Delsarte–Yudin and Cohn–Woo three-point bounds for 11 axes on ℝP² with the Yukawa repulsion exp(−6r)/r

N = 11 undirected axes in ℝ³ act as classical particles. Two at an angle θ have the distance r = sin θ. The energy E sums exp(−6r)/r over all 55 pairs, and E₀ is its minimum.

Bounds are rounded outwards (lower ones down, upper ones up). The percentages that pairs and triples leave or close come from the printed bounds.

Write exp(−6r)/r as f(t), with t = cos²θ. The zonal polynomials of ℝP² are P₁ = (3t − 1)/2, P₂ = (35t² − 30t + 3)/8, P₃ = (231t³ − 315t² + 105t − 5)/16, P₄ = (6435t⁴ − 12012t³ + 6930t² − 1260t + 35)/128, … By the addition theorem, each structure factor S_k = 1 + (2/11) Σ_pairs P_k(t) is a sum of squares. For h = Σ c_k P_k,
E = 60.5 c₀ − 5.5 h(1) + Σ_pairs (f − h) + 5.5 Σ_(k≥1) c_k S_k,
so E₀ ≥ 60.5 c₀ − 5.5 h(1) if h ≤ f and c₁, c₂, … ≥ 0.

Where should h touch f? The uniform moments are ⟨t^j⟩ = 1/3, 1/5, 1/7, 1/9, … If S₁ to S_m vanished, a particle's 10 partners would have Σ t^j = 11⟨t^j⟩ − 1 = 8/3, 6/5, 4/7, 2/9, … up to j = m. Rule m, the Gauss or Radau quadrature for these sums, puts w partners at each root t of a polynomial. As f's derivatives are nonnegative, its Hermite interpolant there is an h ≤ f. Each has c_k ≥ 0, and proves E₀ ≥ 5.5 Σ w f. The last column is the rule's own 1 + Σ w P_(m+1)(t), which no real configuration can make negative. All entries are calculated from the unrounded t and w.
m | polynomial | t (w) | f(t) | lower bound | S_(m+1)
1 | 15t − 4 | 4/15 (10) | 0.006853 | 0.376 | −2.1
2 | t(20t − 9) | 0 (4.07), 9/20 (5.93) | 0.002479, 0.01575 | 0.5689 | −0.45
3 | 175t² − 90t + 3 | 0.036 (4.78), 0.478 (5.22) | 0.002814, 0.01818 | 0.5954 | 2.6
At m = 4, the rule has a root outside (0, 1). Rule 3 has S₅ = 1.8, S₆ = −1.2, S₇ = 1.8, S₈ = 1.3, S₉ = 1.8. Imposing S_k ≥ 0 up to k = 16 gives 0.59826.

For an explicit h of degree 3, round the nodes to 0.05, 0.05, 0.5, 0.5 (doubled where h is tangent). Calculated unrounded and shown to 6 decimals, f's divided differences are
order 0: 0.00296, 0.00296, 0.020322, 0.020322
order 1: 0.01067, 0.038581, 0.106539
order 2: 0.062024, 0.151019
order 3: 0.197768
h = 0.00296 + 0.01067(t − 0.05) + 0.062024(t − 0.05)² + 0.197768(t − 0.05)²(t − 0.5)
= 0.002335 + 0.014851t − 0.056637t² + 0.197768t³
= 0.02421 + 0.071711 P₁ + 0.048696 P₂ + 0.013698 P₃.
Here f − h = (t − 0.05)²(t − 0.5)² f⁽⁴⁾(ξ)/24 ≥ 0, h(1) = 0.15832 and E₀ ≥ 0.593.

Could real particles follow rule 3? Call its shells A, B. The polynomials ℓ_a = Σ ℓ_ak P_k that are 1 on shell a and 0 on the others are 0.3279 − 1.5062 P₁, 0.6721 + 1.5062 P₁. Sums of their products would be uniform averages, so a pair in shell c, at t, would carry 11 Σ ℓ_ak ℓ_bk P_k(t)/n_k − ℓ_a(1)δ_bc − ℓ_b(1)δ_ac triangles with the other sides a and b, where n_k = 1, 5 counts harmonics. The table uses the unrounded t and ℓ.
ab on c | Gram determinant (best signs) | count
AA on A | 0.906 | 1.312
AB on A | 0.499 | 2.473
BB on A | 0.188 | 2.742
AA on B | 0.499 | 2.269
AB on B | 0.188 | 2.516
BB on B | 0.227 | 1.699
The counts aren't all integers.

For three distinct particles x, y, z let u = x·y, v = x·z, p = y·z − uv and q = (1 − u²)(1 − v²). The zonal polynomials of the azimuths about x become Q₀ = 1, Q₁ = p, Q₂ = 2p² − q, Q₃ = 4p³ − 3pq, Q₄ = 8p⁴ − 8p²q + q², Q₅ = 16p⁵ − 20p³q + 5pq², … Averaged over triples, for i, j of the parity of k, M_k[i, j] = 9⟨u^i v^j Q_k⟩ + ⟨u^(i+j) (1 − u²)^k⟩ is positive semidefinite, by the same addition theorem, and the Gram determinant requires q ≥ p². A semidefinite program adds this up to total degree D, and interval arithmetic verifies its bound.
D | moments | nearest shells t (w) with w > 0.06, uncertified | lower bound | seconds
12 | 33 | 0 (2.6), 0.1 (2.3), 0.42 (0.8), 0.49 (4.3) | 0.59970 | 0.4
16 | 63 | 0 (2.1), 0.05 (2.2), 0.26 (0.9), 0.42 (1.7), 0.52 (3.1) | 0.60507 | 2.0
20 | 107 | 1×10⁻⁵ (1.4), 0.02 (2.3), 0.14 (1), 0.38 (1.8), 0.51 (3.5) | 0.605596 | 8.4
24 | 168 | …, 0.02 (2.2), 0.13 (0.9), 0.31 (0.7), 0.42 (1.7), 0.52 (3.1) | 0.605883 | 40

The best of 1000 numerical descents has, numerically, the point group D5d, 3 kinds of site (5 + 5 + 1) and the Delaunay coordinations 5 (×6), 6 (×5). Its pairs lie at t = 0.005 (×10), 0.006 (×5), 0.042 (×5), 0.114 (×5), 0.311 (×5), 0.418 (×5), 0.489 (×5), 0.503 (×10), 0.538 (×5), where f = 0.002526, 0.002528, 0.002872, 0.003747, 0.008265, 0.01350, 0.01917, 0.02059, 0.02497 (at the unrounded t). Its verified energy gives 0.605883 ≤ E₀ ≤ 0.606445. Pairs alone leave 1.3% of the upper bound. Triples close 17.6% of that at D = 12, 83.2% at D = 16, 89.6% at D = 20 and 93.1% at D = 24, leaving 0.093%. About 20% of that remainder is lost in verifying the solver's answer.

At D = 16 the gain over pairs (uncertified) falls to 43% without M₁, 51% without M₂, 66% without M₃ and 84% without M₄. It stays above 95% without any one of q ≥ p², M₀ and M₅. These tests don't cover the other constraints. At D = 24, no pair's slack can exceed the gap, so interval bounds on it show that a ground state has every r ≥ 0.43.